When does the well e^(−r) (1 − 2e^(−r))² first bind in the s wave? Pointwise and averaged bounds

Take H = −∇² − g v(r) (ħ = 1, mass ½) in the continuum in three dimensions, with v(r) = e^(−r) (1 − 2e^(−r))². Bound states with ℓ = 0 appear at g = g₁, g₂, …. Write the radial function at zero energy as f/r, and bound g₁ by iterating from f₀ = 1 − e^(−r). Compare the start 1 − e^(−3r), and the case of v multiplied by e^(−r).

Bounds are rounded outwards (lower ones down, upper ones up), and Temple's parameter ρ is rounded down. Errors and gaps come from the printed numbers.

Let h = Gf be the bounded solution of −h″ = v f with h(0) = 0. G has a positive kernel and eigenvalues 1/gⱼ, so g₁ lies between the extremes of f/Gf for any positive f (Collatz–Wielandt). Put fₙ₊₁ = Gfₙ.

v f₀ = e^(−r) − 5e^(−2r) + 8e^(−3r) − 4e^(−4r)
f₁ = 7/18 − e^(−r) + 5e^(−2r)/4 − 8e^(−3r)/9 + e^(−4r)/4
f₀/f₁ has its minimum 1/(7/18) = 18/7 ≈ 2.5714 at r = ∞, and has its maximum, from the slopes, 1/(1/6) = 6 at r = 0.
v f₁ = 7e^(−r)/18 − 23e^(−2r)/9 + 245e^(−3r)/36 − 89e^(−4r)/9 + 317e^(−5r)/36 − 41e^(−6r)/9 + e^(−7r)
f₂ = 71021/529200 − 7e^(−r)/18 + 23e^(−2r)/36 − 245e^(−3r)/324 + 89e^(−4r)/144 − 317e^(−5r)/900 + 41e^(−6r)/324 − e^(−7r)/49
f₁/f₂ has its minimum (7/18)/(71021/529200) = 205800/71021 ≈ 2.8977 at r = ∞, and has its maximum, from the slopes, (1/6)/(197/3780) = 630/197 ≈ 3.1980 at r = 0.
v f₂ = 71021e^(−r)/529200 − 122471e^(−2r)/132300 + 180673e^(−3r)/66150 − 1577e^(−4r)/324 + 8033e^(−5r)/1296 − 23689e^(−6r)/4050 + 16231e^(−7r)/4050 − 192047e^(−8r)/99225 + 2333e^(−9r)/3969 − 4e^(−10r)/49
f₃ = 5849801/128595600 − 71021e^(−r)/529200 + 122471e^(−2r)/529200 − 180673e^(−3r)/595350 + 1577e^(−4r)/5184 − 8033e^(−5r)/32400 + 23689e^(−6r)/145800 − 16231e^(−7r)/198450 + 192047e^(−8r)/6350400 − 2333e^(−9r)/321489 + e^(−10r)/1225
f₂/f₃ has its minimum (71021/529200)/(5849801/128595600) = 17258103/5849801 ≈ 2.9502 at r = ∞, and has its maximum, from the slopes, (197/3780)/(7141/408240) = 21276/7141 ≈ 2.9794 at r = 0.

G is symmetric, so aᵢ₊ⱼ = ∫₀^∞ v fᵢ fⱼ dr depends only on i + j, and each aₖ/aₖ₊₁ is a Rayleigh quotient above g₁.
a₀ = 1 − 3 + 13/3 − 3 + 4/5 = 2/15 ≈ 0.1333333
a₁ = 7/18 − 53/36 + 337/108 − 601/144 + 673/180 − 481/216 + 50/63 − 1/8 = 667/15120 ≈ 0.04411376, a₀/a₁ = 2016/667 ≈ 3.022489
a₂ = 13361/898128 ≈ 0.01487650, a₁/a₂ = 198099/66805 ≈ 2.965332
a₃ ≈ 0.0050267983, a₂/a₃ ≈ 2.959438
a₄ ≈ 0.0016989545, a₃/a₄ ≈ 2.958760

Temple's inequality needs a number ρ ≤ g₂. Here Tr G = ∫ r v dr = 4/9 ≈ 0.44444, so g₁ ≤ a₁/a₂ ≤ 2.966 gives g₂ ≥ 1/(4/9 − 1/2.966) ≥ 9.32. With ρ = 9.32, g₁ ≥ (ρaₖ₊₁ − aₖ)/(ρaₖ₊₂ − aₖ₊₁) if the numerator is positive, and k = 0 gives about 0.277807/0.0945352. The row for fₙ gives the extremes of fₙ₋₁/fₙ, and then Temple's lower and Rayleigh's upper bound from the unrounded moments up to a₂ₙ, each pair with its relative gap.

iterate | least ratio | greatest | gap/g₁ | Temple | Rayleigh | gap/g₁
f₁ | 2.57 | 6.00 | 116% | 2.938 | 2.9654 | 0.93%
f₂ | 2.897 | 3.20 | 10% | 2.95844 | 2.958760 | 0.011%
f₃ | 2.9502 | 2.980 | 1.0% | 2.9586631 | 2.9586679 | 0.00016%

A validated node count gives 2.95866639 < g₁ < 2.95866640, and g₂ ≈ 23.70. Measured from the middle of that interval, the last step divided the least ratio's error by 7.3 and Rayleigh's by 62. Knowing g₂ ≥ 23.7 would raise Temple's bound at f₂ to 2.9586630, and cut its error from 0.0077% to 0.00011%.

Starting instead from f₀ = 1 − e^(−3r):
v f₀ = e^(−r) − 4e^(−2r) + 4e^(−3r) − e^(−4r) + 4e^(−5r) − 4e^(−6r)
f₁ = 517/1200 − e^(−r) + e^(−2r) − 4e^(−3r)/9 + e^(−4r)/16 − 4e^(−5r)/25 + e^(−6r)/9
f₀/f₁ has its minimum 1/(517/1200) = 1200/517 ≈ 2.3211 at r = ∞, and has its maximum, from the slopes, 3/(13/60) = 180/13 ≈ 13.846 at r = 0. Indeed f₀ − (1200/517)f₁ = z(1 − z)(3600 + 49z² − 176z³ + 400z⁴)/1551 ≥ 0, with z = e^(−r).
v f₁ = 517e^(−r)/1200 − 817e^(−2r)/300 + 2017e^(−3r)/300 − 76e^(−4r)/9 + 841e^(−5r)/144 − 1969e^(−6r)/900 + 901e^(−7r)/900 − 244e^(−8r)/225 + 4e^(−9r)/9
f₂ = 2158579/14288400 − 517e^(−r)/1200 + 817e^(−2r)/1200 − 2017e^(−3r)/2700 + 19e^(−4r)/36 − 841e^(−5r)/3600 + 1969e^(−6r)/32400 − 901e^(−7r)/44100 + 61e^(−8r)/3600 − 4e^(−9r)/729
f₁/f₂ has its minimum (517/1200)/(2158579/14288400) = 6155919/2158579 ≈ 2.8518 at r = ∞, and has its maximum, from the slopes, (13/60)/(337/5670) = 2457/674 ≈ 3.6454 at r = 0.
a₀ = 1 − 2 + 4/3 − 1/2 + 8/5 − 4/3 + 1/7 − 1/2 + 4/9 = 59/315 ≈ 0.1873016
a₁ = 5655913/99792000 ≈ 0.05667702, a₀/a₁ = 18691200/5655913 ≈ 3.304718
a₂ ≈ 0.018969685, a₁/a₂ ≈ 2.987768
So a₁/a₂ gives g₁ ≤ 2.988, an error of 0.99% instead of 0.23%, and f₁/f₂ lies between 2.85 and 3.65, a gap of 27% instead of 10%.

For v multiplied by e^(−r), from f₀ = 1 − e^(−r):
v f₀ = e^(−2r) − 5e^(−3r) + 8e^(−4r) − 4e^(−5r)
f₁ = 31/900 − e^(−2r)/4 + 5e^(−3r)/9 − e^(−4r)/2 + 4e^(−5r)/25
f₀/f₁ has an interior minimum just above 27.7 at r ≈ 2.3, and has an interior maximum just below 33.3 at r ≈ 0.59.
v f₁ = 31e^(−2r)/900 − 31e^(−3r)/225 − 101e^(−4r)/900 + 14e^(−5r)/9 − 67e^(−6r)/18 + 986e^(−7r)/225 − 66e^(−8r)/25 + 16e^(−9r)/25
f₂ = 7621/6350400 − 31e^(−2r)/3600 + 31e^(−3r)/2025 + 101e^(−4r)/14400 − 14e^(−5r)/225 + 67e^(−6r)/648 − 986e^(−7r)/11025 + 33e^(−8r)/800 − 16e^(−9r)/2025
f₁/f₂ has an interior minimum just above 28.7 at r ≈ 4.0, and has an interior maximum just below 29.65 at r ≈ 0.13.
a₀ = 1/2 − 2 + 13/4 − 12/5 + 2/3 = 1/60 ≈ 0.01666667
a₁ = 31/54000 ≈ 0.0005740741, a₀/a₁ = 900/31 ≈ 29.03226
a₂ = 57853/2918916000 ≈ 0.00001982003, a₁/a₂ = 1675674/57853 ≈ 28.96434
a₃ ≈ 6.845726×10⁻⁷, a₂/a₃ ≈ 28.95241
a₄ ≈ 2.364721×10⁻⁸, a₃/a₄ ≈ 28.94940
Tr G = 1/18 ≈ 0.055556 and g₁ ≤ a₁/a₂ ≤ 28.97 allow ρ = 47.5. Temple's quotient at f₂ is about 0.0000126972/(4.38670×10⁻⁷), so the moments give 28.9447 ≤ g₁ ≤ 28.9495, while f₁/f₂ lies between 28.70 and 29.65. These gaps are 0.017% and 3.3% of the node count's g₁ ≈ 28.948.